Weighted clusters for the spin-1/2 Heisenberg model on a bond-depleted triangular lattice, J = (1, 1, 1, 1)

Spins 1/2 sit on an infinite triangular lattice with 1/3 of its bonds removed. Its 2D cell has two sites (A, B), and A(1,0) is A shifted by (1,0) cells. Each cell's four bonds form four symmetry classes:
class 1, J₁ = 1: A–A(1,0) (making chains)
class 2, J₂ = 1: A–B (making dimers)
class 3, J₃ = 1: A–B(−1,0) (making dimers)
class 4, J₄ = 1: A–B(0,1) (making dimers)
H = Σ J Sᵢ·Sⱼ counts each bond once, with ħ = 1. Bound the ground-state energy per site, e.

Bounds are rounded outwards (lower ones down, upper ones up), and a tiny safety margin can shift even round values. Unless stated otherwise, gaps and percentages come from the printed numbers.

Let c₁, c₂, c₃, c₄ be the means of ⟨S·S⟩ over each class. Then e = 0.5 c₁ + 0.5 c₂ + 0.5 c₃ + 0.5 c₄. Adding angular momenta shows c₁ + c₂ + c₃ + c₄ ≥ −3/2 on a four-arm star (A, B, A(1,0), B(−1,0), B(0,1)). Multiplying by 0.5 gives e ≥ −0.7500.

Any state bounds e from above. These repeat a unit along the given cell vectors, perhaps with commuting or disjoint gates on top, so that interval arithmetic can evaluate them on the infinite lattice.
optimized unit | repeated by | e ≤
twelve unentangled spins | (3,0) (1,2) | −0.3125 + 10⁻⁶
twelve spins with 24 commuting gates exp(−iθSᶻSᶻ), one a bond, in local axes | (3,0) (1,2) | −0.4480
one 16-site cluster | (4,0) (0,2) | −0.4302
one 12-site cluster joined by three 4-site gates | (3,0) (1,2) | −0.4671

For Anderson's cluster bound, spread one cell's total couplings, 1 for c₁, 1 for c₂, 1 for c₃ and 1 for c₄, over the matching terms in a cluster, to make an operator W. Averaged over its symmetry copies, ⟨W⟩ = 2e in the ground state, so e ≥ λ/2 for its lowest eigenvalue λ. The weights can be tuned, and other terms added with weights that cancel over equivalent places, since neither changes that average. These are five of 46 clusters tried with tuned weights, each the best trade-off of bound and simplicity in its size range, except V, picked as a weaker contrast:
I, A with its five neighbours: A, B(−1,0), A(−1,0), B, A(1,0), B(0,1)
II, A with its five neighbours and two further sites: A, B(−1,0), A(−1,0), B, A(1,0), B(0,1), A(0,−1), A(−1,−1)
III, a pentagon with six of its eight neighbours: A, B, A(0,−1), A(−1,−1), B(−1,0), A(−1,0), B(−1,−1), A(1,0), A(1,−1), B(0,−1), B(0,1)
IV, a pentagon with its eight neighbours: A, B, A(0,−1), A(−1,−1), B(−1,0), A(−1,0), B(−1,−1), A(1,0), A(1,−1), B(0,−1), A(−2,−1), B(−2,−1), B(0,1)
V, A with its five neighbours and seven further sites: A, B(−1,0), A(−1,0), B, A(1,0), B(0,1), B(−1,1), A(0,1), A(1,1), B(1,1), B(−2,0), A(−2,0), B(1,0)

The table has certified lower bounds on e, with the number of free weights in brackets. The gap is from a row's best bound to the best trial state's energy, relative to that energy's magnitude, 0.4671.
cluster | sites | bonds by class | equal weights | tuned weights | added pair terms | added four-site terms | gap | seconds
I | 6 | 2+2+2+1 | −0.7501 | −0.5736 (3) | none free | none free | 23% | <0.1
II | 8 | 3+2+2+3 | −0.6684 | −0.5613 (6) | −0.5549 (10) | −0.5538 (13) | 19% | 0.1
III | 11 | 4+4+4+3 | −0.6099 | −0.5401 (11) | −0.5305 (27) | not run | 14% | 0.6
IV | 13 | 5+5+5+3 | −0.6228 | −0.5352 (14) | −0.5245 (40) | not run | 12% | 6
V | 13 | 4+6+5+3 | −0.6157 | −0.5553 (14) | −0.5484 (43) | not run | 17% | 6
On IV, tuned weights close 56% of the gap from −0.6228 and added pair terms 6.9%. The 11 sites of III beat the 13 of V by 0.0179.

Number the sites of IV from 1 to 13. Each row's terms share its weight evenly.
for | terms | equal weight | mean in a ground state of that W | tuned weight
c₁ | 1–6 | 0.2 | −0.174 | 0.21
c₁ | 1–8 | 0.2 | −0.174 | 0.2
c₁ | 3–4 | 0.2 | 0.017 | 0.35
c₁ | 3–9 | 0.2 | 0.000 | 0.12
c₁ | 4–11 | 0.2 | 0.000 | 0.12
c₂ | 1–2 | 0.2 | −0.008 | 0.39
c₂ | 3–10 | 0.2 | 0.000 | 0.15
c₂ | 4–7 | 0.2 | −0.303 | 0.23
c₂ | 5–6 | 0.2 | −0.347 | 0.18
c₂ | 11–12 | 0.2 | −0.750 | 0.05
c₃ | 1–5 | 0.2 | −0.008 | 0.4
c₃ | 2–8 | 0.2 | −0.347 | 0.17
c₃ | 3–7 | 0.2 | −0.303 | 0.23
c₃ | 4–12 | 0.2 | 0.000 | 0.15
c₃ | 9–10 | 0.2 | −0.750 | 0.05
c₄ | 1–13 | 1/3 | −0.664 | 0.26
c₄ | 2–3 | 1/3 | −0.592 | 0.37
c₄ | 4–5 | 1/3 | −0.592 | 0.37
Equal weights let c₃ be −0.750 on 9–10 but 0.000 on the equivalent 4–12. Tuning gives these two terms the weights 0.050 and 0.15, and both means become −0.230 in a mixture of the tuned W's lowest states. For total Sᶻ = 1/2, 3/2, 5/2, 7/2, 9/2, W's lowest levels are −1.0704, −1.0704, −1.0600, −1.0463, −0.7336, and no other sector goes below the least of them. With these rounded weights, interval Cholesky factorization proves W ≥ −1.0704, so e ≥ −0.5352.

That optimum still tells apart operators that the lattice makes equivalent. Added terms equalize the sets (a), (b) and (c) in turn, each the best of up to four tried, using six of the 26 further free weights.
set | added terms | mean just before its turn | weight
(a) | S·S on 1–7 | −0.155 | 0.063
(a) | S·S on 6–12 | −0.497 | −0.031
(a) | S·S on 8–10 | −0.497 | −0.032
(b) | S·S on 1–4 | 0.109 | 0.028
(b) | S·S on 3–8 | 0.135 | 0.009
(b) | S·S on 6–11 | −0.235 | −0.037
(c) | S·S on 1–3 | 0.112 | 0.03
(c) | S·S on 4–6 | 0.108 | 0.007
(c) | S·S on 8–9 | −0.174 | −0.037
The 18 earlier weights are now 0.201, 0.2, 0.311, 0.145, 0.143, 0.375, 0.142, 0.217, 0.217, 0.049, 0.374, 0.218, 0.219, 0.139, 0.05, 0.265, 0.371, 0.364. With this rounding, W ≥ −1.0576, so e ≥ −0.5288, a gain of 0.0064. With unrounded weights, the three steps bring 17%, 55% and 28% of the gain. The table's −0.5245 comes from a separate certificate, with all 40 free weights tuned to seven decimals.

The best lower bound is the table's entry for IV with added pair terms, whose certificate isn't printed. So −0.5245 ≤ e ≤ −0.4671, which is 0.1546 to 0.2120 below the unentangled state's −0.3125. Diagonalizing 20 sites with periods (4,1) (2,−2) gives an uncertified −0.5103.
uncertified mean | optimum of cluster IV | best trial state | difference × coefficient in e
c₁ | −0.0864 | −0.1156 | −0.0146
c₂ | −0.2313 | −0.1761 | 0.0276
c₃ | −0.2311 | −0.1933 | 0.0189
c₄ | −0.5001 | −0.4494 | 0.0254
The last column adds up to 0.0573, which differs from cluster IV's gap of 0.0574 owing to rounding.

Retuning cluster IV, without added terms, at other values of J₂ gives these bounds, beside its uncertified means:
J₂ | e ≥ | c₁ | c₂ | c₃ | c₄
0.25 | −0.5344 | −0.27 | 0.18 | −0.41 | −0.43
0.5 | −0.5134 | −0.24 | 0.12 | −0.39 | −0.46
0.75 | −0.5134 | −0.16 | −0.09 | −0.27 | −0.53
1.25 | −0.5704 | −0.03 | −0.36 | −0.19 | −0.46
1.5 | −0.6280 | −0.01 | −0.55 | −0.10 | −0.34
2 | −0.7869 | 0.01 | −0.69 | −0.03 | −0.18
Used as a trial state at another J₂, the original ground state has energy e + (0.5 c₂)(J₂ − 1), which can't be below that row's bound. Since e ≤ −0.4671, J₂ = 2 gives c₂ ≥ (−0.7869 + 0.4671)/0.5 ≥ −0.640 and J₂ = 0.25 gives c₂ ≤ (−0.5344 + 0.4671)/(−0.375) ≤ 0.180.